Weighted clusters for the spin-1/2 Heisenberg model on a six-coordinated hexagonal net, J = (0.8, 1, 1)

Spins 1/2 sit on an infinite six-coordinated hexagonal net. Its 3D cell has six sites (A1 to A6), and A3(0,0,1) is A3 shifted by (0,0,1) cells. Each cell's 18 bonds form three symmetry classes:
class 1, J₁ = 0.8: A1–A3, A1–A3(0,0,1), A2–A5, A2–A5(0,0,−1), A4–A6, A4–A6(0,0,−1) (making chains)
class 2, J₂ = 1: A1–A6(1,0,0), A1–A6(1,0,−1), A2–A3(−1,−1,0), A2–A3(−1,−1,1), A4–A5(0,1,0), A4–A5(0,1,−1) (making chains)
class 3, J₃ = 1: A1–A2, A1–A4, A2–A4, A3–A5(0,0,−1), A3–A6(0,0,−1), A5–A6 (making triangles)
H = Σ J Sᵢ·Sⱼ counts each bond once, with ħ = 1. Bound the ground-state energy per site, e.

Bounds are rounded outwards (lower ones down, upper ones up). Gaps and percentages come from the printed numbers.

Let c₁, c₂, c₃ be the means of ⟨S·S⟩ over each class. Then e = 0.8 c₁ + c₂ + c₃. Adding angular momenta shows 2c₂ + 2c₃ ≥ −3/2 on a four-arm star (A1, A2, A4, A6(1,0,0), A6(1,0,−1)) and 2c₁ + 2c₂ + 2c₃ ≥ −2 on a six-arm star (A1, A2, A3, A4, A3(0,0,1), A6(1,0,0), A6(1,0,−1)). Multiplying by 0.1 and 0.4 and summing gives e ≥ −0.9500.

Any state bounds e from above. These repeat a unit along the given cell vectors, perhaps with commuting or disjoint gates on top, so that interval arithmetic can evaluate them on the infinite lattice.
optimized unit | repeated by | e ≤
18 unentangled spins | (2,1,0) (1,2,0) (0,0,1) | −0.575 + 10⁻⁶
18 spins with 54 commuting gates exp(−iθSᶻSᶻ), one a bond, in local axes | (2,1,0) (1,2,0) (0,0,1) | −0.7015
one 12-site and one 6-site cluster | (2,1,0) (1,2,0) (0,0,1) | −0.6329
one 12-site and one 6-site cluster joined by four 4-site and one 2-site gate | (2,1,0) (1,2,0) (0,0,1) | −0.6727

For Anderson's cluster bound, spread one cell's total couplings, 4.8 for c₁, 6 for c₂ and 6 for c₃, over the matching terms in a cluster, to make an operator W. Averaged over its symmetry copies, ⟨W⟩ = 6e in the ground state, so e ≥ λ/6 for its lowest eigenvalue λ. The weights can be tuned, and other terms added with weights that cancel over equivalent places, since neither changes that average. These are five of 46 clusters tried with tuned weights, each the best trade-off of bound and simplicity in its size range, except V, picked as a weaker contrast:
I, a class-3 bond with five of its nine neighbours: A1, A2, A4, A5, A5(0,0,−1), A6(1,0,0), A6(1,0,−1)
II, A1 with its six neighbours and two further sites: A1, A2, A4, A3, A3(0,0,1), A6(1,0,0), A6(1,0,−1), A5, A5(0,0,−1)
III, a class-3 bond with its nine neighbours: A1, A2, A4, A5, A5(0,0,−1), A3, A3(0,0,1), A6(1,0,0), A6(1,0,−1), A3(−1,−1,0), A3(−1,−1,1)
IV, a class-3 bond with its nine neighbours and one further site: A1, A2, A4, A3, A3(0,0,1), A2(1,1,0), A5, A5(0,0,−1), A6(1,0,0), A6(1,0,−1), A3(−1,−1,0), A3(−1,−1,1)
V, a class-3 triangle with six of its twelve neighbours and three further sites: A1, A2, A4, A3, A5, A6, A3(0,0,1), A5(0,0,−1), A6(0,0,−1), A1(−1,0,0), A4(0,−1,0), A2(1,1,0)

The table has certified lower bounds on e, with the number of free weights in brackets. The gap is from a row's best bound to the best trial state's energy, relative to that energy's magnitude, 0.7015.
cluster | sites | bonds by class | equal weights | tuned weights | added pair terms | added four-site terms | gap | seconds
I | 7 | 2+2+3 | −1.0128 | −0.9966 (2) | −0.9966 (3) | none free | 42% | <0.1
II | 9 | 4+2+5 | −1.0221 | −0.8235 (4) | −0.8159 (8) | −0.8138 (17) | 16% | 0.3
III | 11 | 4+4+5 | −0.9482 | −0.8119 (5) | −0.8116 (14) | −0.8108 (71) | 16% | 6
IV | 12 | 4+6+5 | −0.9119 | −0.8114 (6) | −0.8081 (19) | not run | 15% | 0.7
V | 12 | 6+6+9 | −0.9865 | −0.9833 (1) | none free | −0.9833 (4) | 40% | 0.3
On IV, tuned weights close 48% of the gap from −0.9119 and added pair terms 1.6%. The 11 sites of III beat the 12 of V by 0.1725.

Number the sites of III from 1 to 11. Each row's terms share its weight evenly.
for | terms | equal weight | mean in a ground state of that W | tuned weight
c₁ | 1–6, 1–7 | 2.4 | −0.228 | 2.4
c₁ | 2–4, 2–5 | 2.4 | −0.228 | 2.4
c₂ | 1–8, 1–9 | 3 | −0.427 | 3
c₂ | 2–10, 2–11 | 3 | −0.427 | 3
c₃ | 1–2 | 1.2 | −0.196 | 2.41
c₃ | 1–3 | 1.2 | −0.113 | 1.82
c₃ | 2–3 | 1.2 | −0.113 | 1.82
c₃ | 4–7, 5–6 | 2.4 | −0.636 | −0.05
Equal weights let c₃ be −0.636 on 4–7 but −0.113 on the equivalent 2–3. Tuning gives these two terms the weights −0.025 and 1.8, and both means become −0.178 in a mixture of the tuned W's lowest states. For total Sᶻ = 1/2, 3/2, 5/2, 7/2, 9/2, W's lowest levels are −4.8716, −4.8716, −4.8716, −4.8045, −2.1458, and no other sector goes below the least of them. With these rounded weights, interval Cholesky factorization proves W ≥ −4.8717, so e ≥ −0.8120. The table's −0.8119 comes from a separate certificate, with the weights tuned to seven decimals.

That optimum still tells apart operators that the lattice makes equivalent. Added terms equalize the set below, the best of up to four tried, using one of the nine further free weights.
added terms | mean beforehand | weight
S·S on 2–6, 2–7 | 0.133 | 0.213
S·S on 3–4, 3–5 | 0.119 | −0.213
The eight earlier weights are now 2.614, 2.186, 3.256, 2.744, 2.435, 1.851, 1.622, 0.092. With this rounding, W ≥ −4.8699, so e ≥ −0.8117, a gain of 0.0003. The table's −0.8116 comes from a separate certificate, with all 14 free weights tuned to seven decimals.

The best lower bound is the table's entry for IV with added pair terms, whose certificate isn't printed. So −0.8081 ≤ e ≤ −0.7015, which is 0.1265 to 0.2331 below the unentangled state's −0.575. Diagonalizing 18 sites with periods (1,1,−1) (1,0,1) (0,1,1) gives an uncertified −0.5786, which the upper bound rules out for the infinite lattice.
uncertified mean | optimum of cluster IV | best trial state | difference × coefficient in e
c₁ | −0.3248 | −0.2871 | 0.0302
c₂ | −0.3735 | −0.3203 | 0.0532
c₃ | −0.1747 | −0.1517 | 0.0230
The last column adds up to 0.1064, which differs from cluster IV's gap of 0.1066 owing to rounding.

Retuning cluster IV, without added terms, at other values of J₃ gives these bounds, beside its uncertified means:
J₃ | e ≥ | c₁ | c₂ | c₃
0.25 | −0.7000 | −0.34 | −0.40 | −0.11
0.5 | −0.7313 | −0.34 | −0.39 | −0.14
0.75 | −0.7689 | −0.33 | −0.38 | −0.16
1.25 | −0.8576 | −0.32 | −0.37 | −0.19
1.5 | −0.9067 | −0.31 | −0.36 | −0.20
2 | −1.0113 | −0.30 | −0.34 | −0.22
Used as a trial state at another J₃, the original ground state has energy e + (c₃)(J₃ − 1), which can't be below that row's bound. Since e ≤ −0.7015, J₃ = 2 gives c₃ ≥ (−1.0113 + 0.7015)/1 ≥ −0.310 and J₃ = 0.25 gives c₃ ≤ (−0.7000 + 0.7015)/(−0.75) ≤ −0.002.